Density-matrix bounds for ammonia oxide (H₃NO) as its N–H bonds stretch, (6e, 6o)

The model geometry is C3v, with these bond lengths in Å: N–O 1.31; each N–H 1.05. Angle: H1–N–H2 103°. From there N–H1, N–H2 and N–H3 are set to r = 0.9, 1.05, 1.3, 1.5 and 1.8 Å, the pieces moving rigidly. At each point H is the Coulomb Hamiltonian of 6 electrons in the 6 natural orbitals of a ¹A′ CASSCF/cc-pVDZ solution, with 6 inner orbitals (5 a′, 1 a″) kept full. This finite model is defined by its integrals in double precision, and its lower bounds say nothing about the continuum.

Orbitals at 1.05 Å (Cs labels; main atomic weights):
1 (a′): σ(N–H); H 1s 37%, N 2s 32%, N 2p 29%
2 (a′): σ(N–H1); N 2p 60%, H1 1s 26%
3 (a″): σ(N–H2, N–H3); N 2p 60%, H2/H3 1s 39%
4 (a′): σ*(N–H1); H1 1s 38%, N 2p 33%
5 (a″): σ*(N–H2, N–H3); H2/H3 1s 57%, N 2p 33%
6 (a′): σ*(N–H); H 1s 55%, N 2s 24%

E(r) is H's lowest singlet eigenvalue, in millihartree (mEh) from −130.946 hartree. The correlation energy will mean its depth below the restricted Hartree–Fock solution of H that is reached from Φ, the closed-shell determinant of these orbitals with most weight in that state. How do the lower bounds hold up along this path, and do MP2 or coupled cluster fall below them?

Energy bounds are rounded outwards (lower ones down, upper ones up), and MP2, CCSD and CCSD(T) energies towards E. The bounds' gaps, and the percentages that follow, come from the printed numbers.

⟨H⟩ is linear in the one- and two-electron density matrices (the moments), so its minimum under conditions that every state obeys is a lower bound, here certified in interval arithmetic. The minimizing moments are called the optimum. With annihilators a, occupations n = a†a and their total N, ⟨B†B⟩ ≥ 0 for any linear combination B of monomials aa (D), a†a† (Q) or a†a (G). For aaa (T1) or a†aa (T2), the three-electron terms cancel in ⟨B†B + BB†⟩ ≥ 0. The moments are spin-invariant, and obey the sum rules ⟨X(N − 6)⟩ = ⟨XS_z⟩ = 0 for X = 1 or a†a.

Full CI gives the trial state Ψ (¹A′), which is numerically exact, so the gaps below are the lower bounds' own slack.
r | natural occupations | weight of Φ | correlation energy | E ≤
0.9 Å | 1.99 1.98 1.98 0.02 0.02 0.01 | 0.98 | 62.3 | −17.637
1.05 Å | 1.98 1.97 1.97 0.02 0.02 0.02 | 0.97 | 77.7 | −77.253
1.3 Å | 1.96 1.95 1.95 0.05 0.05 0.05 | 0.93 | 108 | 2.729
1.5 Å | 1.94 1.90 1.90 0.10 0.08 0.08 | 0.87 | 136 | 98.834
1.8 Å | 1.92 1.69 1.69 0.36 0.17 0.17 | 0.68 | 190 | 207.572

Lower bounds, with each gap as a share of the correlation energy:
r | DQ | DQG | DQG+T1 | DQG+T1+T2
0.9 Å | −239 (355%) | −20.47 (4.5%) | −18.250 (0.98%) | −17.720 (0.13%)
1.05 Å | −347 (347%) | −81.48 (5.4%) | −78.288 (1.3%) | −77.410 (0.20%)
1.3 Å | −361 (337%) | −4.50 (6.7%) | 0.54 (2.0%) | 2.354 (0.35%)
1.5 Å | −336 (320%) | 89.06 (7.2%) | 95.52 (2.4%) | 98.210 (0.46%)
1.8 Å | −415 (328%) | 194.61 (6.8%) | 203.35 (2.2%) | 206.451 (0.59%)
mean seconds | 0.02 | 0.05 | 0.09 | 0.4

Next is the DQG optimum, uncertified. An eigenvalue is the least value of a condition's mean square over B with coefficients of norm 1 (– if above −10⁻⁵).
r | DQG gap | largest difference from Ψ's occupations | T1 eigenvalue | T2 eigenvalue | gap closed by T1
0.9 Å | 2.833 | 0.0014 | −0.0020 | −0.0027 | 78%
1.05 Å | 4.227 | 0.0028 | −0.0030 | −0.0041 | 76%
1.3 Å | 7.229 | 0.0075 | −0.0084 | −0.012 | 70%
1.5 Å | 9.774 | 0.011 | −0.016 | −0.025 | 66%
1.8 Å | 12.962 | 0.013 | −0.029 | −0.048 | 67%

At 1.05 Å, Ψ has the leading weights |222000⟩ 0.966, |112101⟩ 0.0057, |121011⟩ 0.0057 (digits are occupations of that point's natural orbitals, in order). The DQG optimum violates T1, for example on orbitals 1 [σ(N–H)], 4 [σ*(N–H1)] and 6 [σ*(N–H)]. Take B₁ = a₄↓a₄↑a₁↑ and B₂ = a₆↓a₆↑a₁↑ (braces are anticommutators).
rounded mean of | Ψ | DQG
{B₁†, B₁} = n₁↑n₄↑n₄↓ + (1−n₁↑)(1−n₄↑)(1−n₄↓) = 1 − n₁↑ − n₄↑ − n₄↓ + n₁↑n₄↑ + n₁↑n₄↓ + n₄↑n₄↓ | 0.0114 | 0.0122
{B₂†, B₂} = n₁↑n₆↑n₆↓ + (1−n₁↑)(1−n₆↑)(1−n₆↓) | 0.0024 | −0.0003
{B₁†, B₂} = [n₁↑ + (1−n₁↑)]a†₄↑a†₄↓a₆↓a₆↑ = a†₄↑a†₄↓a₆↓a₆↑ | 0.0033 | 0.0035
The last column's −0.0003 for B₂ is already impossible, and the cross term makes it worse. For B = B₁ − 3B₂, ⟨B†B + BB†⟩ = 0.0122 − 9×0.0003 − 6×0.0035 = −0.0115, against 0.0132 in Ψ. Alone, this 2×2 block gives E ≥ −81.46, closing 0.5% of the gap.

That optimum also violates T2, for example on orbitals 1 [σ(N–H)], 4 [σ*(N–H1)] and 6 [σ*(N–H)]. Take B₁ = a†₆↓a₄↑a₁↑ and B₂ = a†₄↓a₆↑a₁↑.
rounded mean of | Ψ | DQG
{B₁†, B₁} = n₁↑n₄↑(1−n₆↓) + (1−n₁↑)(1−n₄↑)n₆↓ = n₆↓ + n₁↑n₄↑ − n₁↑n₆↓ − n₄↑n₆↓ | 0.0115 | 0.0122
{B₂†, B₂} = n₁↑(1−n₄↓)n₆↑ + (1−n₁↑)n₄↓(1−n₆↑) | 0.0030 | 0.0002
{B₁†, B₂} = −[n₁↑ + (1−n₁↑)]a†₄↑a†₄↓a₆↓a₆↑ = −a†₄↑a†₄↓a₆↓a₆↑ | −0.0033 | −0.0035
In the last column the cross term's size exceeds the Cauchy–Schwarz limit √(0.0122×0.0002) = 0.0016. For B = B₁ + 3B₂, ⟨B†B + BB†⟩ = 0.0122 + 9×0.0002 − 6×0.0035 = −0.0070, against 0.0187 in Ψ. Alone, this 2×2 block gives E ≥ −81.46, closing 0.5% of the gap.

At 1.8 Å, where the DQG gap is largest in mEh, Ψ has the leading weights |222000⟩ 0.684, |220200⟩ 0.043, |202200⟩ 0.043. The DQG optimum violates T2, for example on orbitals 1 [σ(N–H)], 4 [σ*(N–H)], 5 [σ*(N–H1)] and 6 [σ*(N–H2, N–H3)]. Take B₁ = a†₆↓a₆↑a₄↑, B₂ = a†₅↓a₅↑a₄↑ and B₃ = a†₁↓a₄↑a₁↑.
rounded mean of | Ψ | DQG
{B₁†, B₁} = n₄↑n₆↑(1−n₆↓) + (1−n₄↑)(1−n₆↑)n₆↓ = n₆↓ + n₄↑n₆↑ − n₄↑n₆↓ − n₆↑n₆↓ | 0.016 | 0.018
{B₂†, B₂} = n₄↑n₅↑(1−n₅↓) + (1−n₄↑)(1−n₅↑)n₅↓ | 0.016 | 0.018
{B₃†, B₃} = n₁↑(1−n₁↓)n₄↑ + (1−n₁↑)n₁↓(1−n₄↑) | 0.020 | 0.008
{B₁†, B₂} = [n₄↑ + (1−n₄↑)]a†₅↓a†₆↑a₆↓a₅↑ = a†₅↓a†₆↑a₆↓a₅↑ | −0.010 | −0.019
{B₁†, B₃} = −[n₄↑ + (1−n₄↑)]a†₁↓a†₆↑a₆↓a₁↑ = −a†₁↓a†₆↑a₆↓a₁↑ | −0.004 | −0.009
{B₂†, B₃} = −[n₄↑ + (1−n₄↑)]a†₁↓a†₅↑a₅↓a₁↑ = −a†₁↓a†₅↑a₅↓a₁↑ | −0.004 | −0.009
For B = B₁ + B₂ + B₃, the last column gives ⟨B†B + BB†⟩ = 0.018 + 0.018 + 0.008 − 2×0.019 − 2×0.009 − 2×0.009 = −0.030, against 0.016 in Ψ. Alone, this 3×3 block gives E ≥ 195.21, closing 4.6% of the gap.

That optimum also violates T1, for example on orbitals 1 [σ(N–H)], 5 [σ*(N–H1)] and 6 [σ*(N–H2, N–H3)]. For B = a₆↑a₅↑a₁↓, {B†, B} = n₁↓n₅↑n₆↑ + (1−n₁↓)(1−n₅↑)(1−n₆↑) = 1 − n₁↓ − n₅↑ − n₆↑ + n₁↓n₅↑ + n₁↓n₆↑ + n₅↑n₆↑ has the mean 0.014 in Ψ, but −0.005 in that optimum. Alone, this inequality gives E ≥ 194.63, closing 0.2% of the gap.

MP2, CCSD (iterated from the CISD amplitudes) and CCSD(T) are floating-point values for the same H, on the restricted Hartree–Fock solution that Φ relaxes to.
r | HOMO–LUMO gap (hartree) | MP2 | CCSD | CCSD(T)
0.9 Å | 1.66 | −6.7 | −17.502 | −17.554
1.05 Å | 1.34 | −61.7 | −76.99 | −77.086
1.3 Å | 0.90 | 28.5 | 3.56 | 3.21
1.5 Å | 0.64 | 138.1 | 101.1 | 99.94
1.8 Å | 0.36 | 286.0 | 220.8 | 212.8
All the values shown lie above the upper bounds, and so above E.

One point's lower bound and another's upper bound enclose E(1.8 Å) − E(1.05 Å), which the trial energies put at 284.825.
conditions | at least | at most | width over that
DQG | 194.61 − (−77.253) = 271.863 | 207.572 − (−81.48) = 289.052 | 6.0%
DQG+T1 | 203.35 − (−77.253) = 280.603 | 207.572 − (−78.288) = 285.86 | 1.8%
DQG+T1+T2 | 206.451 − (−77.253) = 283.704 | 207.572 − (−77.410) = 284.982 | 0.45%
DQG proves that 1.05 Å is the lowest of these points in this orbital space, whereas DQ cannot rule out 0.9 Å, 1.3 Å, 1.5 Å or 1.8 Å.